Ising model on the tetragonal lattice of chains, with J₁, J₂, J₃, J₄, J₅ and h

The infinite tetragonal lattice of chains consists of the integer points (x, y, z), with metric R² = 3x² + 3y² + z². Each site has a spin σ = ±1, and H = Σ J σᵢσⱼ − Σ h σᵢ, counting each pair once, with couplings labelled by symmetry class.

class | R² | example | pairs per site
1 | 1 | (0,0,0) to (0,0,1) | 1
2 | 3 | (0,0,0) to (1,0,0) | 2
3 | 4 | (0,0,0) to (1,0,1), Δz = ±1 | 4
4 | 6 | (0,0,0) to (1,1,0) | 2
5 | 7 | (0,0,0) to (1,0,2), Δz = ±2 | 4

Bound the ground-state energy per site, E₀, for (J₁, J₂, J₃, J₄, J₅, h) = (5, 3, 1, −2, 1, 35), (6, 5, 3, 2, −4, 18), (3, 1, 1, 1, 1, 12), (5, 1, 1, −1, −1, 17), (5, −3, 2, 4, 4, 2) and (8, 4, 5, 6, −2, 40).

With spatial averages M = ⟨σ⟩ and C = ⟨σᵢσⱼ⟩, the energy per site is E = J₁C₁ + 2J₂C₂ + 4J₃C₃ + 2J₄C₄ + 4J₅C₅ − hM. An inequality that holds in every state of a small cluster can be averaged over all the cluster's symmetry images. That makes it a linear constraint on these moments in any configuration, periodic or not. Below, a, b, c, … are the values on a cluster's sites, in order, and brackets give the classes of their pairs. Each step adds a constraint that the last optimum violates, and minimizes E again. The steps were picked from a wider search, with the final certificate known.

For (5, 3, 1, −2, 1, 35), E = −35M + 5C₁ + 6C₂ + 4C₃ − 4C₄ + 4C₅. Term by term, E ≥ −58 at the moments (M, C₁, C₂, C₃, C₄, C₅) = (1, −1, −1, −1, 1, −1).
On the pair a (0,0,0), b (1,0,0) [in class 2], L₁ = ⟨(1−a)(1−b)⟩ = 1 − 2M + C₂ ≥ 0. It was −2 at the last optimum; now linear programming gives E ≥ −46 at (1, −1, 1, −1, 1, −1).
On (0,0,0), (0,0,1) [in class 1], L₂ = ⟨(1−a)(1−b)⟩ = 1 − 2M + C₁ ≥ 0. It was −2; now E ≥ −36 at (1, 1, 1, −1, 1, −1).
On (0,0,0), (1,0,2) [in class 5], L₃ = ⟨(1−a)(1−b)⟩ = 1 − 2M + C₅ ≥ 0. It was −2; now E ≥ −28 at (1, 1, 1, −1, 1, 1).
On (0,0,0), (1,0,1) [in class 3], L₄ = ⟨(1−a)(1−b)⟩ = 1 − 2M + C₃ ≥ 0. It was −2; now E ≥ −23 at (0, −1, −1, −1, 1, −1).
On the triangle a (0,0,0), b (0,0,1), c (1,0,2) [ab in class 1; bc in 3; ac in 5], ⟨(a+b+c)²⟩ = 3 + 2C₁ + 2C₃ + 2C₅ ≥ 1, as the sum is odd, so L₅ = 1 + C₁ + C₃ + C₅ ≥ 0. It was −2; now E ≥ −22 at (1/3, −1/3, −1/3, −1/3, 1, −1/3).
On the rectangle a (0,0,0), b (1,0,0), c (0,0,1), d (1,0,1) [ac, bd in 1; ab, cd in 2; ad, bc in 3], ⟨(a+b+c+d−1)²⟩ = 5 − 8M + 4C₁ + 4C₂ + 4C₃ ≥ 1, so L₆ = 1 − 2M + C₁ + C₂ + C₃ ≥ 0. It was −2/3; now E ≥ −43/2 at (1/2, 0, 0, 0, 1, 0).
The certificate is E + 43/2 = (21/4)L₁ + (17/4)L₂ + 4L₃ + (13/4)L₄ + (3/4)L₆ + 4(1 − C₄), in which no term is negative. From above, a search of periodic cells suggests σ = −1 only at (0,0,0), with periods (0,0,2), (1,1,0), (1,−1,0) (4-site cell). Per cell 2 of 4, 4 of 8, 8 of 16, 0 of 8 and 8 of 16 pairs are antiparallel, which matches the optimum, so E₀ = −43/2.
Relative to the ordering energy (a uniformly random configuration’s energy minus this one’s), 43/2, the gap went 170%, 114%, 67%, 30%, 7.0%, 2.3%, 0, and dropping one constraint reopens it to 49% (L₁), 40% (L₂), 30% (L₃), 30% (L₄) or 2.3% (L₆). For general couplings the multipliers are (4J₂ + h − 2J₁ − 8J₃ − 8J₅)/4 on L₁, (2J₁ − 4J₂ − 8J₃ − 8J₅ + h)/4 on L₂, 4J₅ on L₃, (8J₃ + h − 2J₁ − 4J₂ − 8J₅)/4 on L₄, (2J₁ + 4J₂ + 8J₃ + 8J₅ − h)/4 on L₆ and −2J₄ on (1 − C₄). Varying h alone, the proof holds for 22 ≤ h ≤ 38. Below 22 the structure is beaten by σ = −1 only where x + y + z ≡ 0 mod 2 (2-site cell), with moments (0, −1, −1, 1, 1, −1). Above 38 it is beaten by σ = +1 everywhere, with moments (1, 1, 1, 1, 1, 1).

For (6, 5, 3, 2, −4, 18), E = −18M + 6C₁ + 10C₂ + 12C₃ + 4C₄ − 16C₅. With L₁ to L₆, E ≥ −36 at (0, 1, −1, −1, −1, 1).
On (1,0,0), (0,1,0), (0,0,2) [ab in 4; ac, bc in 5], (a+b−c)² ≥ 1 gives L₇ = 1 + C₄ − 2C₅ ≥ 0. It was −2; now E ≥ −28 at (0, 1, −1, −1, 1, 1).
On the sites of L₅, (b+c−a)² ≥ 1 gives L₈ = 1 − C₁ + C₃ − C₅ ≥ 0. It was −2; now E ≥ −22 at (0, 0, −1, 0, 1, 1).
The certificate is E + 22 = 9L₆ + 4L₇ + 3L₈ + (1 + C₂) + 5(1 − C₅). Take σ = −1 only where 2x + 2y + z ≡ 0, 1 mod 4 (4-site cell). Per cell 2 of 4, 8 of 8, 8 of 16, 0 of 8 and 0 of 16 pairs are antiparallel, which matches the optimum, so E₀ = −22.
Relative to the ordering energy, 22, the gap went 64%, 27%, 0, and dropping one constraint reopens it to 82% (L₆), 36% (L₇) or 27% (L₈). The simpler choice of σ = −1 only where z ≡ 0 mod 2 (2-site cell) has moments (0, −1, 1, −1, 1, 1), so the certificate's nonzero term is 1 + C₂ = 2, and it lies 2 above the lower bound.

For (3, 1, 1, 1, 1, 12), E = −12M + 3C₁ + 2C₂ + 4C₃ + 2C₄ + 4C₅. With L₁ to L₈, E ≥ −9 at (1/3, −1/3, 1/3, −1/3, −1, −1/3).
On the sites of L₇, (a+b+c)² ≥ 1 gives L₉ = 1 + C₄ + 2C₅ ≥ 0. It was −2/3; now E ≥ −8 at (1/2, 0, 0, 0, −1, 0).
On the tetrahedron a (1,0,0), b (0,1,0), c (0,0,1), d (0,0,2) [cd in 1; ac, bc in 3; ab in 4; ad, bd in 5], ⟨(a+b+c+d−1)²⟩ = 5 − 8M + 2C₁ + 4C₃ + 2C₄ + 4C₅ ≥ 1, so L₁₀ = 2 − 4M + C₁ + 2C₃ + C₄ + 2C₅ ≥ 0. It was −1; now E ≥ −19/3 at (1/3, −1/3, −1/3, 1/3, −1, 0).
On (0,0,0), (1,0,0), (0,1,0) [ab, ac in 2; bc in 4], (a+b+c)² ≥ 1 gives L₁₁ = 1 + 2C₂ + C₄ ≥ 0. It was −2/3, but (1/3, −1/3, −1/3, 1/3, −1/3, −1/3) still reaches −19/3.
On the square a (0,0,0), b (1,0,0), c (0,1,0), d (1,1,0) [ab, ac, bd, cd in 2; ad, bc in 4], ⟨(a+b+c+d−1)²⟩ = 5 − 8M + 8C₂ + 4C₄ ≥ 1, so L₁₂ = 1 − 2M + 2C₂ + C₄ ≥ 0. It was −2/3; now E ≥ −6 at (1/2, 0, 0, 0, 0, 0).
The certificate is E + 6 = (1/2)L₂ + L₃ + L₆ + (3/2)L₁₀ + (1/2)L₁₂. Take σ = −1 only at (0,0,0), with periods (0,0,2), (1,1,1), (1,−1,1) (4-site cell). Per cell 2 of 4, 4 of 8, 8 of 16, 4 of 8 and 8 of 16 pairs are antiparallel, which matches the optimum, so E₀ = −6.
Relative to the ordering energy, 6, the gap went 50%, 33%, 5.6%, 5.6%, 0, and dropping one constraint reopens it to 10% (L₂), 5.6% (L₃), 8.3% (L₆), 30% (L₁₀) or 5.6% (L₁₂). For general couplings the multipliers are (2J₁ − 4J₂ − 8J₃ + 4J₄ − 8J₅ + h)/4 on L₂, (4J₂ + 16J₅ + h − 2J₁ − 8J₃ − 12J₄)/6 on L₃, (4J₃ + h − 2J₁ − 2J₂ − 8J₅)/3 on L₄, (2J₁ + 8J₂ + 8J₃ − 12J₄ + 8J₅ − h)/6 on L₆, (2J₁ − 4J₂ + 8J₃ + 12J₄ + 8J₅ − h)/12 on L₁₀ and (4J₂ + 12J₄ + h − 2J₁ − 8J₃ − 8J₅)/12 on L₁₂. Varying h alone, the proof holds for 12 ≤ h ≤ 18.

For (5, 1, 1, −1, −1, 17), E = −17M + 5C₁ + 2C₂ + 4C₃ − 2C₄ − 4C₅. With L₁ to L₁₂, E ≥ −29/2 at (1/2, 0, 0, 0, 1, 1).
The certificate is E + 29/2 = (3/4)L₁ + (15/4)L₂ + (11/4)L₄ + (5/4)L₆ + 2(1 − C₄) + 4(1 − C₅). Take σ = −1 only where 2x + 2y + z ≡ 0 mod 4 (4-site cell). Per cell 2 of 4, 4 of 8, 8 of 16, 0 of 8 and 0 of 16 pairs are antiparallel, which matches the optimum, so E₀ = −29/2.
Relative to the ordering energy, 29/2, dropping one constraint reopens the gap to 3.4% (L₁), 52% (L₂) or 17% (L₆). Dropping just L₄ costs nothing. As M = 1/2 − (1/4)L₁ − (1/4)L₂ − (1/4)L₄ + (1/4)L₆, any configuration within ε of E₀ has 1/2 − (1/3)ε ≤ M ≤ 1/2 + (1/5)ε.

For (5, −3, 2, 4, 4, 2), E = −2M + 5C₁ − 6C₂ + 8C₃ + 8C₄ + 16C₅. With L₁ to L₁₂, E ≥ −43/2 at (−1/4, 0, 1, −1, −1, 0).
On the sites of L₁₁, (b+c−a)² ≥ 1 gives L₁₃ = 1 − 2C₂ + C₄ ≥ 0. It was −2; now E ≥ −17 at (0, 1, 1, −1, 1, −1).
On (0,0,0), (1,0,0), (0,0,1) [ac in 1; ab in 2; bc in 3], (b+c−a)² ≥ 1 gives L₁₄ = 1 − C₁ − C₂ + C₃ ≥ 0. It was −2; now E ≥ −31/2 at (−1/4, 0, 0, −1, −1, 0).
On (1,0,0), (0,1,0), (0,0,1) [ac, bc in 3; ab in 4], (a+b+c)² ≥ 1 gives L₁₅ = 1 + 2C₃ + C₄ ≥ 0. It was −2; now E ≥ −15 at (0, 0, 1/2, −1/2, 0, −1/2).
On a (0,0,0), b (1,1,0), c (0,0,1), d (1,0,1), e (0,1,1), f (1,0,2), g (0,1,2), add these lines, whose means follow the arrows:
  2ac → 2C₁
  −(cd + ce) → −2C₂
  2(cf + cg) + bd + be → 6C₃
  2(ab + fg) → 4C₄
  2(af + ag + bf + bg) → 8C₅
Over 2⁷ states the least sum is −6, so L₁₆ = 3 + C₁ − C₂ + 3C₃ + 2C₄ + 4C₅ ≥ 0. It was −1; now E ≥ −14 at (1/6, −1/3, 2/3, 0, 1/3, −2/3).
The certificate is E + 14 = L₃ + (7/2)L₅ + (11/4)L₉ + (9/4)L₁₃ + (3/2)L₁₆. Take σ = −1 only where z ≡ 0, 1 mod 4 (4-site cell). Per cell 2 of 4, 0 of 8, 8 of 16, 0 of 8 and 16 of 16 pairs are antiparallel, and the moments are (0, 0, 1, 0, 1, −1), so E₀ = −14.
Relative to the ordering energy, 14, the gap went 54%, 21%, 11%, 7.1%, 0, and dropping one constraint reopens it to 3.6% (L₃), 17% (L₅), 26% (L₉), 17% (L₁₃) or 7.1% (L₁₆). The simpler choice of σ = −1 only where y + z ≡ 0 mod 2 (2-site cell) has moments (0, −1, 0, 0, −1, 0), so the certificate's nonzero term is L₃ = 1, and it lies 1 above the lower bound.

For (8, 4, 5, 6, −2, 40), E = −40M + 8C₁ + 8C₂ + 20C₃ + 12C₄ − 8C₅. With L₁ to L₁₆, E ≥ −304/11 at (4/11, −1/11, 1/11, −3/11, −5/11, 3/11).
On (0,0,0), (1,1,0) [in class 4], L₁₇ = ⟨(1−a)(1−b)⟩ = 1 − 2M + C₄ ≥ 0. It was −2/11; now E ≥ −80/3 at (1/3, −1/3, 1/3, −1/3, −1/3, 1/3).
On the tetrahedron a (0,0,0), b (1,1,0), c (1,0,1), d (0,1,1) [ac, ad, bc, bd in 3; ab, cd in 4], ⟨(a+b+c+d−1)²⟩ = 5 − 8M + 8C₃ + 4C₄ ≥ 1, so L₁₈ = 1 − 2M + 2C₃ + C₄ ≥ 0. It was −2/3; now E ≥ −24 at (1/2, 0, 0, 0, 0, 1/2).
On a (0,0,−1), b (0,0,0), c (1,0,0), d (0,1,0), e (1,1,0), f (0,0,1), g (1,0,1), k (0,1,1), add:
  3a − 2(b + c + d + f) − 5(e + g + k) → −20M
  bf + cg + dk → 3C₁
  bc + bd + ce + de + fg + fk → 6C₂
  4(eg + ek) + bg + bk + cf + df → 12C₃
  4gk + be + cd → 6C₄
  −3(ag + ak) → −6C₅
  ck + dg + ef − 3ae → 0, in a further class 5′, with R² = 7
Over 2⁸ states the least sum is −11, so L₁₉ = 11 − 20M + 3C₁ + 6C₂ + 12C₃ + 6C₄ − 6C₅ ≥ 0. It was −2; now E ≥ −22 at (1/4, −1/2, 0, 0, −1/2, 1/4).
The certificate is E + 22 = 5L₂ + L₇ + L₁₂ + 4L₁₈ + L₁₉. Take σ = −1 only at (0,0,0), (1,0,0), (1,1,1), with periods (1,0,2), (−1,0,2), (0,2,0) (8-site cell). Per cell 6 of 8, 8 of 16, 16 of 32, 12 of 16 and 12 of 32 pairs are antiparallel, which matches the optimum, so E₀ = −22.
Relative to the ordering energy, 22, the gap went 26%, 21%, 9.1%, 0, and dropping one constraint reopens it to 6.3% (L₂), 3.0% (L₇), 3.9% (L₁₈) or 9.1% (L₁₉). Dropping just L₁₂ costs nothing. For general couplings the multipliers are (14J₁ + 12J₄ + 12J₅ − 3h)/8 on L₂, (6J₁ + 12J₄ − 4J₅ − 3h)/8 on L₇, (6J₁ + 8J₂ + 12J₄ + 12J₅ − 3h)/8 on L₁₂, (3h − 6J₁ − 4J₂ − 8J₃ − 4J₄ − 4J₅)/4 on L₁₇, (6J₁ + 8J₃ + 12J₄ + 12J₅ − 3h)/4 on L₁₈ and (h − 2J₁ − 4J₄ − 4J₅)/8 on L₁₉. Varying J₃ alone, the proof holds for 3 ≤ J₃ ≤ 5.

The searches whose results were kept took 1 s.